Charge transfer with four strictly correlated electrons on 7 sites of a honeycomb lattice

A finite lattice model has four electrons, at most one per site. Along two unit vectors at 60°, the sites are A (1,0), B (2,0), C (0,1), D (2,1), E (0,2), F (1,2), G (1,3):

   A B
  C   D
   E F
      G

The Coulomb pair energy 100/r is rounded to w = 100, 58, 50, 38, 33 at squared distances r² = 1, 3, 4, 7, 9. For 0 ≤ x ≤ 0.8 the mean occupations are ρ = A 0.5, B 0.3, C 0.7, D 0.2 + x, E 1 − x, F 0.6, G 0.7. A plan is a mixture of configurations (lists of occupied sites) with these means, and V(x) is the least mean repulsion of any plan.

The pair energies are
    B   C   D   E   F   G
A 100 100  58  58  50  33
B      58 100  50  58  38
C          50 100  58  38
D              58 100  58
E                 100  58
F                     100

Lower bounds. For a potential u on the sites, let c be the least of repulsion minus summed u over the 35 configurations. Averaging over a plan gives V(x) ≥ c + Σ u_i ρ_i(x), a line of slope u_D − u_E. Each u below is optimal at the stated x, and a configuration that attains c is in brackets.
1. At x = 0, u = (42, 0, 81, 20, 101, 96, 14) has c = 466 − 320 = 146 (ACEF) and Σuρ = 250.1 − 81x, so V ≥ 396.1 − 81x.
2. At x = 0.8, u = (12, 20, 17, 74, 6, 82, 0) has c = 416 − 185 = 231 (ACDF) and Σuρ = 93.9 + 68x, so V ≥ 324.9 + 68x.
3. Lines 1 and 2 cross at x ≈ 0.48, where u = (29, 0, 68, 39, 76, 103, 2) has c = 416 − 239 = 177 (ACDF) and Σuρ = 209.1 − 37x, so V ≥ 386.1 − 37x.
4. Lines 1 and 3 cross at x ≈ 0.23, where u = (29, 0, 68, 39, 88, 115, 14) has c = 379 − 226 = 153 (ACFG) and Σuρ = 236.7 − 49x, so V ≥ 389.7 − 49x.
5. Lines 2 and 3 cross at x ≈ 0.58, where u = (12, 20, 51, 74, 59, 101, 0) has c = 416 − 238 = 178 (ACDF) and Σuρ = 182.1 + 15x, so V ≥ 360.1 + 15x.
6. Lines 2 and 5 cross at x ≈ 0.66, where u = (12, 20, 51, 74, 40, 82, 0) has c = 416 − 219 = 197 (ACDF) and Σuρ = 151.7 + 34x, so V ≥ 348.7 + 34x.

Upper bounds. At both ends, and wherever the highest line changes, a plan attains it:
x = 0: 0.3 AEFG + 0.2 ACEF + 0.2 BCEG + 0.2 CDEG + 0.1 BCEF costs 0.3·399 + 0.2·466 + 0.2·342 + 0.2·362 + 0.1·424 = 396.1.
Lines 1 and 4, x = 6.4/32 = 0.2: 0.3 BCEF + 0.2 ACFG + 0.2 ADEG + 0.2 CDEG + 0.1 AEFG costs 0.3·424 + 0.2·379 + 0.2·323 + 0.2·362 + 0.1·399 = 379.9.
Lines 4 and 3, x = 3.6/12 = 0.3: 0.2 ACFG + 0.2 ADEG + 0.2 BCEF + 0.2 CDEG + 0.1 ADEF + 0.1 BCFG costs 0.2·379 + 0.2·323 + 0.2·424 + 0.2·362 + 0.1·424 + 0.1·350 = 375.
Lines 3 and 5, x = 26/52 = 0.5: 0.3 BCFG + 0.2 ACDF + 0.2 ADEG + 0.2 CDEG + 0.1 ADEF costs 0.3·350 + 0.2·416 + 0.2·323 + 0.2·362 + 0.1·424 = 367.6.
Lines 5 and 6, x = 11.4/19 = 0.6: 0.3 ADEG + 0.2 ACDF + 0.2 BCFG + 0.1 BCDF + 0.1 CDEG + 0.1 CDFG costs 0.3·323 + 0.2·416 + 0.2·350 + 0.1·424 + 0.1·362 + 0.1·404 = 369.1.
Lines 6 and 2, x = 23.8/34 = 0.7: 0.3 ADEG + 0.2 ACDF + 0.2 CDFG + 0.1 BCDF + 0.1 BCDG + 0.1 BCFG costs 0.3·323 + 0.2·416 + 0.2·404 + 0.1·424 + 0.1·342 + 0.1·350 = 372.5.
x = 0.8: 0.2 ACDF + 0.2 ADEG + 0.2 BCDG + 0.2 CDFG + 0.1 ADFG + 0.1 BCDF costs 0.2·416 + 0.2·323 + 0.2·342 + 0.2·404 + 0.1·399 + 0.1·424 = 379.3.
Mixing neighbouring plans attains it in between, so V is exact throughout. Its greatest sag below its end-to-end chord is 18, and relative to that the largest gap was 61% with 2 lines, 24% with 3 or 4 and 6.8% with 5.

At a kink two potentials are optimal, so their difference stops a combination of counts n from fluctuating:
x | slope | in every optimal plan
0.2 | −81 → −49 | 32n(DF) + 13n(BG) = 45
0.3 | −49 → −37 | n(EFG) = 2
0.5 | −37 → 15 | 52n(D) + 37n(B) + 15n(FG) = 67, and also n(BD) = 1
0.6 | 15 → 34 | n(EF) = 1
0.7 | 34 → 68 | n(CE) = 1
For any bias b between −37 and 15, V(x) − bx is least at x = 0.5.